Ground-state bootstrap of a circuit of four Josephson junctions on three islands

Superconducting islands 1, 2 and 3 and the ground, 0, are joined by the junctions 1–0, 1–2 (area 0.5), 1–3 and 2–3 (flux phase π). A junction of the default area, 1, has capacitance C and Josephson energy 1, in units of e²/2C. A further capacitance C joins each of 1–0, 2–0 and 3–0. H = 4nᵀc⁻¹n + V, where c is the capacitance matrix in units of C, nⱼ = −i ∂/∂φⱼ counts Cooper pairs, with no cut-off, and
  V = −cos φ₁ − cos(φ₁ − φ₃) − 0.5 cos(φ₁ − φ₂) + cos(φ₂ − φ₃).
Bound the ground energy E₀ on both sides.

Bounds, including derived ones, are rounded outwards (lower ones down, upper ones up). Gaps and growth factors come from the printed numbers.

Here c = [3.5, −0.5, −1; −0.5, 2.5, −1; −1, −1, 3], so the charging energy is (52n₁² + 40n₁n₂ + 48n₁n₃ + 76n₂² + 64n₂n₃ + 68n₃²)/37. The ground state is invariant under (φ₁, φ₂, φ₃) → (−φ₁, −φ₂, −φ₃). For an angle θ, write i[H, θ] = 2κm with [θ, m] = i, and V′ = i[m, V]. The stationarity of m sin tθ is the recursion 2κt⟨m cos tθ m⟩ = ⟨V′ sin tθ⟩ − ½κt³⟨cos tθ⟩. For instance, at t = 1:
  θ = φ₁: κ = 52/37, m = (13n₁ + 5n₂ + 6n₃)/13, V′ = (13 sin φ₁ + 7 sin(φ₁ − φ₃) + 4 sin(φ₁ − φ₂) + sin(φ₂ − φ₃))/13
    ⟨m cos θ m⟩ = (481 − 676⟨cos φ₁⟩ + 148⟨cos φ₂⟩ + 259⟨cos φ₃⟩ − 481⟨cos 2φ₁⟩ − 259⟨cos(2φ₁ − φ₃)⟩ − 148⟨cos(2φ₁ − φ₂)⟩ − 37⟨cos(φ₁ + φ₂ − φ₃)⟩ + 37⟨cos(φ₁ − φ₂ + φ₃)⟩)/2704
  θ = φ₁ − φ₃: κ = 72/37, m = (7n₁ − 3n₂ − 11n₃)/18, V′ = (7 sin φ₁ + 18 sin(φ₁ − φ₃) + 5 sin(φ₁ − φ₂) − 8 sin(φ₂ − φ₃))/18
    ⟨m cos θ m⟩ = (666 + 259⟨cos φ₃⟩ − 1296⟨cos(φ₁ − φ₃)⟩ − 296⟨cos(φ₁ − φ₂)⟩ + 185⟨cos(φ₂ − φ₃)⟩ − 259⟨cos(2φ₁ − φ₃)⟩ − 666⟨cos(2φ₁ − 2φ₃)⟩ − 185⟨cos(2φ₁ − φ₂ − φ₃)⟩ + 296⟨cos(φ₁ + φ₂ − 2φ₃)⟩)/5184

For a real periodic F, H is the local energy ε = (H exp F)/exp F plus a positive form in the operators ∂ⱼ − ∂ⱼF. Take
  F = 0.4 cos φ₁ + 0.31 cos(φ₁ − φ₃) + 0.11 cos(φ₁ − φ₂) − 0.3 cos(φ₂ − φ₃)
  ∂₁F = −0.4 sin φ₁ − 0.31 sin(φ₁ − φ₃) − 0.11 sin(φ₁ − φ₂)
  ∂₂F = 0.11 sin(φ₁ − φ₂) + 0.3 sin(φ₂ − φ₃)
  ∂₃F = 0.31 sin(φ₁ − φ₃) − 0.3 sin(φ₂ − φ₃)
  ε = (−29380 − 40500 cos φ₁ − 3520 cos φ₂ − 8680 cos φ₃ + 10400 cos 2φ₁ − 32740 cos(φ₁ − φ₃) − 14610 cos(φ₁ − φ₂) + 29090 cos(φ₂ − φ₃) + 8680 cos(2φ₁ − φ₃) + 3520 cos(2φ₁ − φ₂) + 1200 cos(φ₁ + φ₂ − φ₃) − 1200 cos(φ₁ − φ₂ + φ₃) + 8649 cos(2φ₁ − 2φ₃) + 3410 cos(2φ₁ − φ₂ − φ₃) + 1331 cos(2φ₁ − 2φ₂) − 7440 cos(φ₁ + φ₂ − 2φ₃) − 3960 cos(φ₁ − 2φ₂ + φ₃) + 9000 cos(2φ₂ − 2φ₃))/92500
A sum of squares proves ε ≥ −1.08, so E₀ ≥ −1.08.

At level L, an operator O combines products of up to L of V's exponentials, and of up to L − 1 with one nⱼ. Every state has ⟨O†O⟩ ≥ 0, and the ground state is stationary and has ⟨O†[H, O]⟩ ≥ 0 too. The least and greatest ⟨H⟩ that they allow bound E₀, by exactly checked semidefinite duals. The gap is from the lower bound to the best trial energy, relative to the energy gained from V, −E₀ ≈ 0.700.

L | operators | lower, from ⟨O†O⟩ alone | lower | upper | gap | seconds
1 | 12 | −0.986 | −0.826 | none | 0.18 | 0.07
2 | 62 | −0.719 | −0.7022 | 0.589 | 0.0033 | 5

Trial states give E₀ ≤ −0.382 (a product state) and E₀ ≤ −0.6999 (all |nⱼ| ≤ 9). The bootstrap's upper bound can't pass about −0.33, the ground energy with n shifted by (0.5, 0.5, 0), whose commutators are the same. With constraints left out at level 2:

restriction | lower | distance from the best trial energy grows by
no exponential multiplies an nⱼ | −0.724 | ×10
⟨O†[H, O]⟩ ≥ 0 only at level 1, stationarity kept | −0.717 | ×7.4
no product of two exponentials | −0.729 | ×13
no new operator uses φ₁ | −0.760 | ×26
no new operator uses φ₁ − φ₂ | −0.7056 | ×2.5

The constraints bound other means too. The last two columns are uncertified.

mean of | certified at level 2, with ⟨H⟩ ≤ the trial energy | an optimum of ⟨O†O⟩ ≥ 0 at level 1 | product state
cos φ₁ | [0.517, 0.561] | 0.60 | 0.59
cos(φ₁ − φ₂) | [−0.042, −0.004] | −0.053 | −0.00017
cos(φ₁ − φ₃) | [0.350, 0.400] | 0.46 | 0.18
cos(φ₂ − φ₃) | [−0.334, −0.300] | −0.42 | 0 within 10⁻⁴
n₁² | [0.214, 0.247] | 0.18 | 0.21
n₁n₂ | [−0.0002, 0.0036] | 0.0091 | 0 within 10⁻⁴
n₃² | [0.135, 0.159] | 0.15 | 0.046

The mean of −0.5 cos(φ₁ − φ₂) is provably positive, so that term is frustrated. O = −sin φ₁ + 0.8 sin(φ₁ − φ₃) − 0.4 sin(φ₁ − φ₂) + 0.5 sin(φ₂ − φ₃) has zero mean, ⟨O[H, O]⟩ ≤ 1.822 and ⟨O²⟩ ≥ 1.044, so E₁ − E₀ ≤ 1.746 (diagonalization gives 1.343). With a flux phase of 0 on junction 2–3 instead, level 2 and a trial state put E₀ in [−0.9372, −0.9308], lower by at least 0.228. Second-order perturbation theory gives −0.897, which is provably too low.